Weighted clusters for a compass-type model on the hexagonal close-packed lattice, K = (1, 1)

Spins 1/2 with Pauli matrices σ = (X, Y, Z) sit on the infinite hexagonal close-packed lattice. Its 3D cell has two sites (A1, A2), and A1(1,0,0) is A1 shifted by (1,0,0) cells. Each cell's twelve bonds form two symmetry classes:
class 1, K₁ = 1: x-bonds A1–A1(1,0,0), A1–A1(0,1,0), A1–A1(1,1,0), A2–A2(1,0,0), A2–A2(0,1,0), A2–A2(1,1,0) (in a layer, making sheets)
class 2, K₂ = 1: y-bonds A1–A2(0,0,1), A1–A2(−1,0,1), A1–A2(0,1,1); z-bonds A1–A2, A1–A2(−1,0,0), A1–A2(0,1,0) (between layers, making a connected net)
H = Σ K σᵞᵢσᵞⱼ counts each bond once. Here γ is the bond's own axis. Bound the ground-state energy per site, e.

Bounds are rounded outwards (lower ones down, upper ones up). Unless stated otherwise, gaps and percentages come from the printed numbers.

Let k₁, k₂ be the means of ⟨σᵞσᵞ⟩ over each class. Then e = 3k₁ + 3k₂. A symmetry that permutes the bonds' axes permutes X, Y and Z with them, by a rotation that includes time reversal if the permutation is odd. A site's half of its bonds splits by axis into anticommuting sums, with norms (3, 1.5, 1.5) at A1. Their squares add, so e ≥ −√(3² + 1.5² + 1.5²) ≥ −3.6743.

Any state bounds e from above. These repeat a unit along the given cell vectors, perhaps with commuting or disjoint gates on top, so that interval arithmetic can evaluate them on the infinite lattice.
optimized unit | repeated by | e ≤
two unentangled spins | (1,0,0) (0,1,0) (0,0,1) | −1.5 + 10⁻⁶
two spins with 12 commuting gates exp(−iθSᶻSᶻ), one a bond, in local axes | (1,0,0) (0,1,0) (0,0,1) | −1.8282
one 16-site cluster | (2,3,0) (1,0,1) (1,−1,−1) | −1.6937
one 16-site cluster joined by four 4-site gates | (2,0,0) (1,2,−1) (0,2,1) | −1.7875

For Anderson's cluster bound, spread one cell's total couplings, 6 for k₁ and 6 for k₂, over the matching terms in a cluster, to make an operator W. Averaged over its symmetry copies, ⟨W⟩ = 2e in the ground state, so e ≥ λ/2 for its lowest eigenvalue λ. The weights can be tuned, and other terms added with weights that cancel over equivalent places, since neither changes that average. These are six of 50 clusters tried with tuned weights, each the best trade-off of bound and simplicity in its size range, except V, picked as a weaker contrast:
I, a class-1 triangle with two of its 23 neighbours: A1, A1(1,0,0), A1(0,−1,0), A2, A2(0,0,1)
II, a class-1 triangle with four of its 23 neighbours: A1, A1(1,0,0), A1(0,−1,0), A2, A2(0,0,1), A1(1,1,0), A1(1,−1,0)
III, a class-1 triangle with five of its 23 neighbours: A1, A1(1,0,0), A1(0,−1,0), A2, A2(0,0,1), A1(1,1,0), A1(1,−1,0), A1(−1,−1,0)
IV, a triangle with eight of its 22 neighbours: A1, A2, A1(1,0,0), A1(0,−1,0), A1(1,1,0), A2(0,1,0), A2(1,1,0), A1(0,1,0), A1(2,1,0), A2(0,1,1), A2(1,1,1)
V, a class-1 triangle with two of its 23 neighbours and six further sites: A1, A1(1,0,0), A1(0,−1,0), A2, A2(0,0,1), A1(0,0,1), A1(0,0,−1), A1(1,0,1), A1(1,0,−1), A1(0,−1,1), A1(0,−1,−1)
VI, a square with ten of its 26 neighbours: A1, A2, A2(1,1,0), A1(1,1,0), A1(1,0,0), A2(0,1,0), A1(0,−1,0), A2(−1,0,0), A1(2,1,0), A2(1,2,0), A1(0,0,−1), A2(0,0,1), A1(1,1,−1), A2(1,1,1)

The table has certified lower bounds on e, with the number of free weights in brackets. The gap is from a row's best bound to the best trial state's energy, relative to that energy's magnitude, 1.8282.
cluster | sites | bonds by class | equal weights | tuned weights | added pair terms | added four-site terms | gap | seconds
I | 5 | 3+6 | −2.6784 | none free | none free | none free | 47% | <0.1
II | 7 | 7+6 | −2.6303 | −2.5296 (4) | −2.4926 (9) | −2.4882 (67) | 36% | 0.8
III | 8 | 9+6 | −2.6473 | −2.4881 (1) | −2.4881 (2) | none free | 36% | 0.5
IV | 11 | 13+15 | −2.6679 | −2.4608 (14) | −2.2003 (74) | not run | 20% | 36
V | 11 | 9+12 | −2.6496 | −2.5873 (2) | −2.5323 (10) | not run | 39% | 2
VI | 14 | 16+22 | −2.5314 | −2.3277 (9) | −2.1633 (53) | not run | 18% | 62
On VI, tuned weights close 29% of the gap from −2.5314 and added pair terms 23%. The 8 sites of III beat the 11 of V by 0.0442.

Number the sites of VI from 1 to 14. Each row's terms share its weight evenly.
for | terms | equal weight | mean in a ground state of that W | tuned weight
k₁ | 1–4, 2–3 | 0.75 | −0.391 | 0.82
k₁ | 1–5, 2–6, 3–6, 4–5 | 1.5 | −0.082 | 2.74
k₁ | 1–7, 2–8, 3–10, 4–9 | 1.5 | −0.345 | 1.11
k₁ | 5–7, 5–9, 6–8, 6–10 | 1.5 | −0.287 | 1.33
k₁ | 11–13, 12–14 | 0.75 | −0.581 | 0
k₂ | 1–2, 3–4 | 6/11 | −0.578 | 0.57
k₂ | 1–6, 2–5, 3–5, 4–6 | 12/11 | −0.484 | 2.07
k₂ | 1–8, 2–7, 3–9, 4–10 | 12/11 | −0.546 | 0.6
k₂ | 1–12, 2–11, 3–13, 4–14 | 12/11 | −0.438 | 1.52
k₂ | 5–12, 5–14, 6–11, 6–13 | 12/11 | −0.650 | 1.15
k₂ | 7–12, 8–11, 9–14, 10–13 | 12/11 | −0.583 | 0.09
Equal weights let k₁ be −0.581 on 11–13 but −0.082 on the equivalent 1–5. Tuning gives these two terms the weights 0 and 0.69, and both means become −0.219 in a mixture of the tuned W's lowest states. With these rounded weights, interval Cholesky factorization proves W ≥ −4.6559, so e ≥ −2.3280. The table's −2.3277 comes from a separate certificate, with the weights tuned to seven decimals.

That optimum still tells apart operators that the lattice makes equivalent. Added terms equalize the sets (a), (b) and (c) in turn, each the best of up to four tried, using 16 of the 44 further free weights.
set | added terms | mean just before its turn | weight
(a) | Y₁Y₄, Y₂Y₃ | 0.451 | −0.642
(a) | Z₁Z₄, Z₂Z₃ | 0.577 | 0.273
(a) | Y₁Y₅, Y₂Y₆, Y₄Y₅, Y₃Y₆ | 0.489 | 0.356
(a) | Z₁Z₅, Z₂Z₆, Z₄Z₅, Z₃Z₆ | 0.589 | 0.267
(a) | Y₃Y₁₀, Y₄Y₉, Y₁Y₇, Y₂Y₈ | 0.467 | −0.455
(a) | Z₃Z₁₀, Z₄Z₉, Z₁Z₇, Z₂Z₈ | 0.593 | 0.66
(a) | Y₅Y₉, Y₆Y₁₀, Y₅Y₇, Y₆Y₈ | 0.454 | −0.688
(a) | Z₅Z₉, Z₆Z₁₀, Z₅Z₇, Z₆Z₈ | 0.554 | −0.115
(a) | Y₁₁Y₁₃, Y₁₂Y₁₄ | 1.000 | 0.426
(a) | Z₁₁Z₁₃, Z₁₂Z₁₄ | 0.219 | −0.082
(b) | Z₁Z₁₀, Z₄Z₈, Z₃Z₇, Z₂Z₉ | −0.417 | −0.16
(b) | Z₅Z₈, Z₅Z₁₀, Z₆Z₇, Z₆Z₉ | −0.340 | 0.499
(b) | Y₇Y₁₄, Y₉Y₁₂, Y₁₀Y₁₁, Y₈Y₁₃ | −0.500 | −0.339
(c) | Y₁Y₂, Y₃Y₄ | 0.334 | 0
(c) | Y₁Y₆, Y₄Y₆, Y₂Y₅, Y₃Y₅ | 0.302 | 0
(c) | Y₁Y₈, Y₄Y₁₀, Y₂Y₇, Y₃Y₉ | 0.393 | 0
(c) | Z₁Z₁₂, Z₄Z₁₄, Z₂Z₁₁, Z₃Z₁₃ | 0.000 | 0
(c) | Z₅Z₁₂, Z₅Z₁₄, Z₆Z₁₁, Z₆Z₁₃ | 0.000 | 0
(c) | Z₇Z₁₂, Z₉Z₁₄, Z₈Z₁₁, Z₁₀Z₁₃ | 0.000 | 0
The eleven earlier weights are now 0.435, 3.142, 1.083, 1.258, 0.082, 0.698, 2.374, 0.524, 0.579, 2.07, −0.245. With this rounding, W ≥ −4.3366, so e ≥ −2.1683, a gain of 0.1597. With unrounded weights, the three steps bring 88%, 11% and 1% of the gain. The final weights of (c) round to zero. The table's −2.1633 comes from a separate certificate, with all 53 free weights tuned to seven decimals.

The best lower bound is the table's entry for VI with added pair terms, whose certificate isn't printed. So −2.1633 ≤ e ≤ −1.8282, which is 0.3282 to 0.6633 below the unentangled state's −1.5.
uncertified mean | optimum of cluster VI | best trial state | difference × coefficient in e
k₁ | −0.2175 | −0.1042 | 0.3399
k₂ | −0.5036 | −0.5052 | −0.0048
The last column adds up to 0.3351, which is cluster VI's gap.

Retuning cluster IV, without added terms, at other values of K₂ gives these bounds, beside its uncertified means:
K₂ | e ≥ | k₁ | k₂
0.25 | −1.2537 | −0.32 | −0.40
0.5 | −1.5972 | −0.28 | −0.51
0.75 | −2.0065 | −0.24 | −0.58
1.25 | −2.9402 | −0.17 | −0.65
1.5 | −3.4325 | −0.15 | −0.66
2 | −4.4406 | −0.12 | −0.68
Used as a trial state at another K₂, the original ground state has energy e + (3k₂)(K₂ − 1), which can't be below that row's bound. Since e ≤ −1.8282, K₂ = 2 gives k₂ ≥ (−4.4406 + 1.8282)/3 ≥ −0.871 and K₂ = 0.25 gives k₂ ≤ (−1.2537 + 1.8282)/(−2.25) ≤ −0.255.